Local energies for hard-core bosons on a graph of seven sites and twelve bonds

The bonds ⟨ij⟩ are 1–2, 1–3, 1–4, 2–3, 2–4, 2–5, 3–4, 3–6, 4–7, 5–6, 5–7, 6–7. N bosons, at most one to a site, have H = Σ [V nᵢnⱼ − t(bᵢ†bⱼ + bⱼ†bᵢ)]. Enclose the lowest eigenvalue E₀ for
  (a) N = 5; t = 3; V = 1
  (b) N = 5; t = 1 on 5–6, 5–7, 6–7 and 3 elsewhere; V = −4 on 2–3, 2–4, 3–4, 2 on 5–6, 5–7, 6–7 and −2 elsewhere
  (c) N = 5; t = 1 on 1–2, 1–3, 1–4, 5–6, 5–7, 6–7 and 2 elsewhere; V = −1 on 1–2, 1–3, 1–4, 2–5, 3–6, 4–7 and 2 elsewhere

Bounds are rounded outwards (lower ones down, upper ones up). Percentages come from the rounded numbers as printed.

(a) No off-diagonal element is positive, so by Perron–Frobenius some ground state is nonnegative and has every symmetry. Up to the site permutations (2 3 4)(5 6 7) and (2 3)(5 6), the amplitudes (with their weights) are ψ₁ on 1111100 (3), ψ₂ on 1110110 (3), ψ₃ on 1110101 (6), ψ₄ on 1100111 (3), ψ₅ on 0111110 (3), ψ₆ on 0110111 (3). The weight w counts the configurations that share an amplitude. H is symmetric for the squared norm Σ wψ², and ⟨H⟩ = Σ wψ(Hψ)/Σ wψ². On the amplitudes, H acts as
  (Hψ)₁ = ψ₁ − 6ψ₃
  (Hψ)₂ = 6ψ₂ − 12ψ₃ − 3ψ₅
  (Hψ)₃ = −3ψ₁ − 6ψ₂ − ψ₃ − 3ψ₄ − 3ψ₅
  (Hψ)₄ = −6ψ₃ − ψ₄ − 6ψ₆
  (Hψ)₅ = −3ψ₂ − 6ψ₃ − 3ψ₆
  (Hψ)₆ = −6ψ₄ − 3ψ₅
The row sums are −5, −9, −16, −13, −12, −9, so E₀ ≥ −16 (Gershgorin).

For any positive ψ, the lowest level is a weighted average of the entry-by-entry ratios Hψ/ψ, as the overlap of ψ with that nonnegative ground state shows. So the least ratio is a lower bound (Barta), while ⟨H⟩ is an upper bound. ψ = (3, 4, 5, 4, 4, 3) gives Hψ = (−27, −48, −62, −52, −51, −36), with ratios −9, −12, −12.4, −13, −12.75, −12. The least gives E₀ ≥ −13, and ⟨H⟩ = (−243 − 576 − 1860 − 624 − 612 − 324)/(27 + 48 + 150 + 48 + 48 + 27) = −1413/116 ≤ −12.1810.

ψ = (9, 15, 19, 17, 16, 13) gives Hψ = (−105, −186, −235, −209, −198, −150), with ratios of about −11.67, −12.4, −12.37, −12.29, −12.375, −11.54. The least gives E₀ ≥ −62/5 = −12.4, and ⟨H⟩ = (−2835 − 8370 − 26790 − 10659 − 9504 − 5850)/(243 + 675 + 2166 + 867 + 768 + 507) ≤ −12.2479.

ψ = (40, 70, 88, 77, 74, 56) gives Hψ = (−488, −858, −1081, −941, −906, −684), with ratios of about −12.2, −12.26, −12.28, −12.22, −12.24, −12.21. The least gives E₀ ≥ −1081/88 ≥ −12.2841, and ⟨H⟩ = (−58560 − 180180 − 570768 − 217371 − 201132 − 114912)/(4800 + 14700 + 46464 + 17787 + 16428 + 9408) ≤ −12.2544.

Hence −12.2841 ≤ E₀ ≤ −12.2544, a gap of 0.17% of the trial energy's depth below the best unsymmetrized configuration (at 5). Numerically (uncertified) E₀ ≈ −12.2545, so the lower bound has over 99% of the slack.

(b) Now
  (Hψ)₁ = −22ψ₁ − 6ψ₃
  (Hψ)₂ = −10ψ₂ − 8ψ₃ − 3ψ₅
  (Hψ)₃ = −3ψ₁ − 4ψ₂ − 12ψ₃ − 3ψ₄ − 3ψ₅
  (Hψ)₄ = −6ψ₃ − 4ψ₄ − 6ψ₆
  (Hψ)₅ = −3ψ₂ − 6ψ₃ − 16ψ₅ − 3ψ₆
  (Hψ)₆ = −6ψ₄ − 3ψ₅ − 8ψ₆
The row sums are −28, −21, −25, −16, −28, −17, so E₀ ≥ −28.

ψ = (6, 3, 4, 2, 4, 2) gives Hψ = (−156, −74, −96, −44, −103, −40), with ratios of about −26, −24.67, −24, −22, −25.75, −20. The least gives E₀ ≥ −26, and ⟨H⟩ = (−2808 − 666 − 2304 − 264 − 1236 − 240)/(108 + 27 + 96 + 12 + 48 + 12) = −2506/101 ≤ −24.8118.

ψ = (20, 8, 11, 5, 11, 4) gives Hψ = (−506, −201, −272, −110, −278, −95), with ratios of about −25.3, −25.125, −24.73, −22, −25.27, −23.75. The least gives E₀ ≥ −253/10 = −25.3, and ⟨H⟩ = (−30360 − 4824 − 17952 − 1650 − 9174 − 1140)/(1200 + 192 + 726 + 75 + 363 + 48) = −25.

ψ = (90, 34, 46, 18, 47, 15) gives Hψ = (−2256, −849, −1153, −438, −1175, −369), with ratios of about −25.07, −24.97, −25.07, −24.33, −25, −24.6. The least gives E₀ ≥ −376/15 ≥ −25.0667, and ⟨H⟩ = (−609120 − 86598 − 318228 − 23652 − 165675 − 16605)/(24300 + 3468 + 12696 + 972 + 6627 + 675) ≤ −25.0292.

Hence −25.0667 ≤ E₀ ≤ −25.0292, a gap of 0.75% of the trial energy's depth below the best unsymmetrized configuration (at −20). Numerically E₀ ≈ −25.0305, so the lower bound has 97% of the slack.

(c) Now
  (Hψ)₁ = −4ψ₃
  (Hψ)₂ = −6ψ₃ − ψ₅
  (Hψ)₃ = −2ψ₁ − 3ψ₂ − 2ψ₃ − 2ψ₄ − ψ₅
  (Hψ)₄ = −4ψ₃ − 2ψ₆
  (Hψ)₅ = −ψ₂ − 2ψ₃ + 4ψ₅ − 2ψ₆
  (Hψ)₆ = −2ψ₄ − 2ψ₅ + 2ψ₆
The row sums are −4, −7, −10, −6, −1, −2, so E₀ ≥ −10.

ψ = (4, 5, 6, 4, 2, 2) gives Hψ = (−24, −38, −45, −28, −13, −8), with ratios −6, −7.6, −7.5, −7, −6.5, −4. The least gives E₀ ≥ −38/5 = −7.6, and ⟨H⟩ = (−288 − 570 − 1620 − 336 − 78 − 48)/(48 + 75 + 216 + 48 + 12 + 12) = −980/137 ≤ −7.1532.

ψ = (9, 14, 16, 10, 5, 4) gives Hψ = (−64, −101, −117, −72, −34, −22), with ratios of about −7.11, −7.21, −7.31, −7.2, −6.8, −5.5. The least gives E₀ ≥ −117/16 = −7.3125, and ⟨H⟩ = (−1728 − 4242 − 11232 − 2160 − 510 − 264)/(243 + 588 + 1536 + 300 + 75 + 48) = −3356/465 ≤ −7.2172.

ψ = (47, 74, 85, 52, 25, 17) gives Hψ = (−340, −535, −615, −374, −178, −120), with ratios of about −7.23, −7.23, −7.24, −7.19, −7.12, −7.06. The least gives E₀ ≥ −123/17 ≥ −7.2353, and ⟨H⟩ = (−47940 − 118770 − 313650 − 58344 − 13350 − 6120)/(6627 + 16428 + 43350 + 8112 + 1875 + 867) ≤ −7.2247.

Hence −7.2353 ≤ E₀ ≤ −7.2247, a gap of 0.15% of the trial energy's depth below the best unsymmetrized configuration (at 0). Numerically E₀ ≈ −7.2248, so the lower bound has over 99% of the slack.